Second-order bounds on the quadrupole moment Θ_xx of 1H-1,2,4-triazole

1H-1,2,4-Triazole, C₂H₃N₃, is the planar ring NH–N–CH–N–CH, numbered 1 to 5 in that order. The ring atoms lie on a circle in the yz plane, with z pointing from its centre to N1 and numbers increasing from +z towards +y, and outside bonds are radial. It has N1–N2 = 1.33, N2–C3 = 1.32, C3–N4 = 1.36, N4–C5 = 1.31, C5–N1 = 1.37, N–H = 1.01 and C–H = 1.09 Å. Ĥ is the Coulomb Hamiltonian of 6 π electrons (30 more are frozen) in 5 orbitals: π₁² π₂² π₃² of Hartree–Fock (RHF) in cc-pVDZ, and the 2 virtual π combinations closest to the STO-3G space. Its rounded integrals define a finite-basis problem, not the continuum one. Energies are in Eh, with totals counted from E(RHF) = −240.814 Eh. The Fock levels are π₁ −0.632 (39% on N1), π₂ −0.413 (46% on N4), π₃ −0.366 (37% on N2), π₄ 0.245 (34% on C5) and π₅ 0.326 (37% on C3). Percentages are uncertified weights of orbitals on atoms and, below, of vectors in excitations i → a of the RHF determinant (only the largest are listed).

ψ is the lowest of 50 ¹A′ states (in Cs), and A is the quadrupole moment Θ_xx, ½Σq(3x² − r²) over all charges q, about the centre of nuclear charge (in ea₀²). Operators are projected on these states. Enclose ⟨A⟩ in ψ with a width quadratic in the error of the trial states φ: the normalized Møller–Plesset wavefunctions through a given order. A sharp floor under the second level may be used. Bounds are rounded outwards. Widths are taken from the printed bounds; other table entries, intermediate steps and diagnostics use unrounded values.

As exceptions, shares of the width and ratios quoted in the text come from the printed numbers. The bound s on the sine of φ's angle to ψ is rounded up.

The one-electron matrix of A has the rounded eigenvalues 0.525, 1.08, 1.208, 1.829, 1.973, and the nuclei and frozen electrons add −8.718. Filling the unrounded ones from either end with 3 pairs gives A₋ = −3.1 ≤ A ≤ A₊ = 1.31. The second ¹A′ level (42% π₂ → π₄), rounded down, is β = 0.270. A verified Cholesky factorization of Ĥ − β plus a rank-one term proves that only ψ lies below it (this step needs the whole matrix, and is not timed below). Let E and a be the means in φ, r = (Ĥ − E)φ, σ = ‖r‖ and f = (A − a)φ. By Temple and Eckart, the sine of φ's angle to ψ is at most s = σ/√(σ² + (β − E)²).

For x ⊥ φ, subtracting [Ĥ, |x⟩⟨φ| − |φ⟩⟨x|] from A leaves ⟨A⟩ unchanged since ψ is an eigenstate (the hypervirial theorem). In φ, the mean becomes a′ = a − 2⟨r, x⟩ and the spread ρ = ‖f − Kx‖, where K is Ĥ − E projected off φ. Splitting ψ along and across φ then puts ⟨A⟩ between a′ ∓ 2sρ + s²(A∓ − a′ ∓ 2σ‖x‖), and solving Kx ≈ f removes the term linear in s.

Order 4 has E = −0.0539 and σ = 0.009682, so s = 0.009682/√(0.009682² + 0.3239²) ≈ 0.0299. It has a = −2.85170, ‖f‖ = 0.5401 and ⟨r, f⟩ = −0.00234. On f, K has mean 0.81350 and root mean square 0.85191, so the best multiple is x = (0.81350/0.85191²) f = 1.12 f, with ρ = 0.5401×√(1 − (0.81350/0.85191)²) ≈ 0.160. With x minimizing ρ among m vectors f, Kf, …:
m | ms | ρ | ‖x‖ | a′ | 2sρ | lower | upper
0 | – | 0.540 | 0 | −2.85170 | 0.0323 | −2.885 | −2.815
1 | 0.8 | 0.160 | 0.605 | −2.84646 | 0.00958 | −2.857 | −2.833
2 | 2 | 0.0681 | 0.723 | −2.84539 | 0.00407 | −2.850 | −2.837
4 | 4 | 0.0190 | 0.775 | −2.84546 | 0.00113 | −2.8469 | −2.8406
8 | 6 | 0.000931 | 0.786 | −2.84547 | 5.56×10⁻⁵ | −2.8458 | −2.8416
16 | 8 | 8.31×10⁻⁷ | 0.786 | −2.84548 | 4.96×10⁻⁸ | −2.8458 | −2.8417

At m = 8 the bounds are −2.84547 − 5.56×10⁻⁵ − 0.000893×(0.255 + 0.015) and −2.84547 + 5.56×10⁻⁵ + 0.000893×(4.155 + 0.015). The two terms in ρ are then 2.6% of the width, against 92% at m = 0. The last x is 18% π₃ → π₄, 14% π₁ → π₅ and 13% π₂ → π₅, and its largest contributions to a′ − a are 0.0012 (π₃² → π₄²), 0.0011 (π₂ π₃ → π₄ π₅) and 0.0011 (π₁ π₃ → π₄ π₅).

Diagonalization gives −2.845183, from which these errors are counted. Each row uses the first m within 15% of its best width, and the last column divides its width by 0.0936, the distance from RHF's −2.9388 to the uncertified true −2.8452 (A₋ or A₊ marks a bound no better than that):
φ | dimension | σ | s | error of a | of the last a′ | width at m = 0 | m used | lower | upper | relative width
RHF | 1 | 0.218 | 0.629 | −0.094 | −0.11 | 2.4 | 1 | A₋ | −0.9 | 24
order 1 | 28 | 0.0880 | 0.270 | −0.056 | −0.022 | 0.76 | 4 | −2.91 | −2.54 | 4.0
order 2 | 50 | 0.0408 | 0.126 | −0.029 | −0.0051 | 0.33 | 4 | −2.861 | −2.778 | 0.89
order 3 | 50 | 0.0197 | 0.0609 | −0.014 | −0.0012 | 0.16 | 8 | −2.848 | −2.830 | 0.19
order 4 | 50 | 0.00968 | 0.0299 | −0.0065 | −0.00029 | 0.070 | 8 | −2.8458 | −2.8416 | 0.045
order 6 | 50 | 0.00232 | 0.00716 | −0.0013 | −1.7×10⁻⁵ | 0.017 | 8 | −2.84523 | −2.84497 | 0.0028
order 8 | 50 | 0.000526 | 0.00163 | −0.00022 | −8.2×10⁻⁷ | 0.0036 | 16 | −2.845185 | −2.845173 | 0.00013

From order 1 to order 8, s falls 170-fold, the plain width 210-fold and the corrected one 31000-fold. The RHF value, −2.9388303, is first excluded by order 1, and order 8 proves that correlation in this space raises ⟨A⟩ by 0.093645 to 0.093658 ea₀². ⟨A⟩ is negative, as RHF is the first to prove. Of the uncertified shift, 0.094, changes of occupation (chiefly π₁ −0.021, π₂ −0.037, π₃ −0.067, π₄ +0.071 and π₅ +0.054) supply 0.102. The other −0.008 is off-diagonal, A_pq times the density matrix, with its largest terms from π₃–π₄ (2×0.131×(−0.0195) ≈ −0.0051), π₁–π₂ (2×0.168×0.0124 ≈ 0.0042) and π₁–π₅ (2×0.185×(−0.00994) ≈ −0.0037).